Local energies for atoms coupled to cavities on a graph of six sites and eleven bonds

The bonds ⟨ij⟩ are 1–2, 1–3, 1–4, 1–5, 2–5, 2–6, 3–5, 3–6, 4–5, 4–6, 5–6. N bosonic excitations hop by −Σ t(bᵢ†bⱼ + bⱼ†bᵢ). On sites 2, 3 and 4 a two-level atom holds at most one, at energy δ, and elsewhere a cavity holds any number, at energy 0. Enclose the lowest eigenvalue E₀ for
  (a) N = 3; t = 1; δ = −1
  (b) N = 3; t = 3; δ = −4

Bounds are rounded outwards (lower ones down, upper ones up). Percentages come from the rounded numbers as printed.

(a) Use the symmetric wavefunction ψ of the N positions, labelled by the sites' occupations. A hop from a site with n bosons then carries a factor n. No off-diagonal element is positive, so by Perron–Frobenius some ground state is nonnegative and has every symmetry. Up to the site permutations (2 3 4), (1 6) and (2 3), the amplitudes (with their weights) are ψ₁ on 300000 (2), ψ₂ on 210000 (18), ψ₃ on 200010 (6), ψ₄ on 200001 (6), ψ₅ on 111000 (36), ψ₆ on 110010 (36), ψ₇ on 110001 (18), ψ₈ on 100020 (6), ψ₉ on 100011 (6), ψ₁₀ on 011100 (6), ψ₁₁ on 011010 (18), ψ₁₂ on 010020 (9), ψ₁₃ on 000030 (1). The weight w counts the configurations that share an amplitude, times N!/Π nᵢ!. H is symmetric for the squared norm Σ wψ², and ⟨H⟩ = Σ wψ(Hψ)/Σ wψ². On the amplitudes, H acts as
  (Hψ)₁ = −9ψ₂ − 3ψ₃
  (Hψ)₂ = −ψ₁ − ψ₂ − ψ₃ − ψ₄ − 4ψ₅ − 2ψ₆
  (Hψ)₃ = −ψ₁ − 3ψ₂ − ψ₄ − 6ψ₆ − 2ψ₈
  (Hψ)₄ = −3ψ₂ − ψ₃ − 6ψ₇ − 2ψ₉
  (Hψ)₅ = −2ψ₂ − 2ψ₅ − 2ψ₆ − 2ψ₇ − ψ₁₀ − ψ₁₁
  (Hψ)₆ = −ψ₂ − ψ₃ − 2ψ₅ − ψ₆ − ψ₇ − ψ₈ − ψ₉ − 2ψ₁₁ − ψ₁₂
  (Hψ)₇ = −2ψ₄ − 4ψ₅ − 2ψ₆ − ψ₇ − ψ₉
  (Hψ)₈ = −2ψ₃ − 6ψ₆ − 2ψ₉ − 3ψ₁₂ − ψ₁₃
  (Hψ)₉ = −2ψ₄ − 6ψ₆ − 3ψ₇ − 2ψ₈
  (Hψ)₁₀ = −6ψ₅ − 3ψ₁₀ − 3ψ₁₁
  (Hψ)₁₁ = −2ψ₅ − 4ψ₆ − ψ₁₀ − 2ψ₁₁ − 2ψ₁₂
  (Hψ)₁₂ = −4ψ₆ − 2ψ₈ − 4ψ₁₁ − ψ₁₂ − ψ₁₃
  (Hψ)₁₃ = −6ψ₈ − 9ψ₁₂
The row sums are −12, −10, −13, −12, −10, −11, −10, −14, −13, −12, −11, −12, −15, so E₀ ≥ −15 (Gershgorin).

For any positive ψ, the lowest level is a weighted average of the entry-by-entry ratios Hψ/ψ, as the overlap of ψ with that nonnegative ground state shows. So the least ratio is a lower bound (Barta), while ⟨H⟩ is an upper bound. ψ = (3, 2, 3, 3, 2, 3, 2, 4, 3, 3, 3, 4, 5) gives Hψ = (−27, −25, −38, −27, −24, −31, −25, −47, −38, −30, −33, −41, −60), with ratios of about −9, −12.5, −12.67, −9, −12, −10.33, −12.5, −11.75, −12.67, −10, −11, −10.25, −12. The least gives E₀ ≥ −38/3 ≥ −12.6667, and ⟨H⟩ = (−162 − 900 − 684 − 486 − 1728 − 3348 − 900 − 1128 − 684 − 540 − 1782 − 1476 − 300)/(18 + 72 + 54 + 54 + 144 + 324 + 72 + 96 + 54 + 54 + 162 + 144 + 25) ≤ −11.0903.

ψ = (11, 9, 13, 11, 9, 11, 9, 16, 13, 11, 11, 14, 20) gives Hψ = (−120, −102, −147, −120, −98, −125, −102, −180, −147, −120, −123, −154, −222), with ratios of about −10.91, −11.33, −11.31, −10.91, −10.89, −11.36, −11.33, −11.25, −11.31, −10.91, −11.18, −11, −11.1. The least gives E₀ ≥ −125/11 ≥ −11.3637, and ⟨H⟩ = (−2640 − 16524 − 11466 − 7920 − 31752 − 49500 − 16524 − 17280 − 11466 − 7920 − 24354 − 19404 − 4440)/(242 + 1458 + 1014 + 726 + 2916 + 4356 + 1458 + 1536 + 1014 + 726 + 2178 + 1764 + 400) ≤ −11.1779.

Hence −11.3637 ≤ E₀ ≤ −11.1779, a gap of 2.3% of the trial energy's depth below the best unsymmetrized configuration (at −3). Numerically (uncertified) E₀ ≈ −11.1816, so the lower bound has 98% of the slack.

(b) Now
  (Hψ)₁ = −27ψ₂ − 9ψ₃
  (Hψ)₂ = −3ψ₁ − 4ψ₂ − 3ψ₃ − 3ψ₄ − 12ψ₅ − 6ψ₆
  (Hψ)₃ = −3ψ₁ − 9ψ₂ − 3ψ₄ − 18ψ₆ − 6ψ₈
  (Hψ)₄ = −9ψ₂ − 3ψ₃ − 18ψ₇ − 6ψ₉
  (Hψ)₅ = −6ψ₂ − 8ψ₅ − 6ψ₆ − 6ψ₇ − 3ψ₁₀ − 3ψ₁₁
  (Hψ)₆ = −3ψ₂ − 3ψ₃ − 6ψ₅ − 4ψ₆ − 3ψ₇ − 3ψ₈ − 3ψ₉ − 6ψ₁₁ − 3ψ₁₂
  (Hψ)₇ = −6ψ₄ − 12ψ₅ − 6ψ₆ − 4ψ₇ − 3ψ₉
  (Hψ)₈ = −6ψ₃ − 18ψ₆ − 6ψ₉ − 9ψ₁₂ − 3ψ₁₃
  (Hψ)₉ = −6ψ₄ − 18ψ₆ − 9ψ₇ − 6ψ₈
  (Hψ)₁₀ = −18ψ₅ − 12ψ₁₀ − 9ψ₁₁
  (Hψ)₁₁ = −6ψ₅ − 12ψ₆ − 3ψ₁₀ − 8ψ₁₁ − 6ψ₁₂
  (Hψ)₁₂ = −12ψ₆ − 6ψ₈ − 12ψ₁₁ − 4ψ₁₂ − 3ψ₁₃
  (Hψ)₁₃ = −18ψ₈ − 27ψ₁₂
The row sums are −36, −31, −39, −36, −32, −34, −31, −42, −39, −39, −35, −37, −45, so E₀ ≥ −45.

ψ = (4, 3, 4, 4, 3, 3, 3, 4, 4, 4, 3, 4, 5) gives Hψ = (−117, −102, −129, −117, −99, −114, −102, −153, −129, −129, −114, −127, −180), with ratios −29.25, −34, −32.25, −29.25, −33, −38, −34, −38.25, −32.25, −32.25, −38, −31.75, −36. The least gives E₀ ≥ −153/4 = −38.25, and ⟨H⟩ = (−936 − 5508 − 3096 − 2808 − 10692 − 12312 − 5508 − 3672 − 3096 − 3096 − 6156 − 4572 − 900)/(32 + 162 + 96 + 96 + 324 + 324 + 162 + 96 + 96 + 96 + 162 + 144 + 25) ≤ −34.3537.

ψ = (11, 9, 13, 11, 9, 11, 9, 15, 13, 12, 11, 13, 18) gives Hψ = (−360, −315, −435, −360, −315, −380, −315, −525, −435, −405, −388, −460, −621), with ratios of about −32.73, −35, −33.46, −32.73, −35, −34.55, −35, −35, −33.46, −33.75, −35.27, −35.38, −34.5. The least gives E₀ ≥ −460/13 ≥ −35.3847, and ⟨H⟩ = (−7920 − 51030 − 33930 − 23760 − 102060 − 150480 − 51030 − 47250 − 33930 − 29160 − 76824 − 53820 − 11178)/(242 + 1458 + 1014 + 726 + 2916 + 4356 + 1458 + 1350 + 1014 + 864 + 2178 + 1521 + 324) ≤ −34.6208.

Hence −35.3847 ≤ E₀ ≤ −34.6208, a gap of 3.4% of the trial energy's depth below the best unsymmetrized configuration (at −12). Numerically E₀ ≈ −34.6394, so the lower bound has 98% of the slack.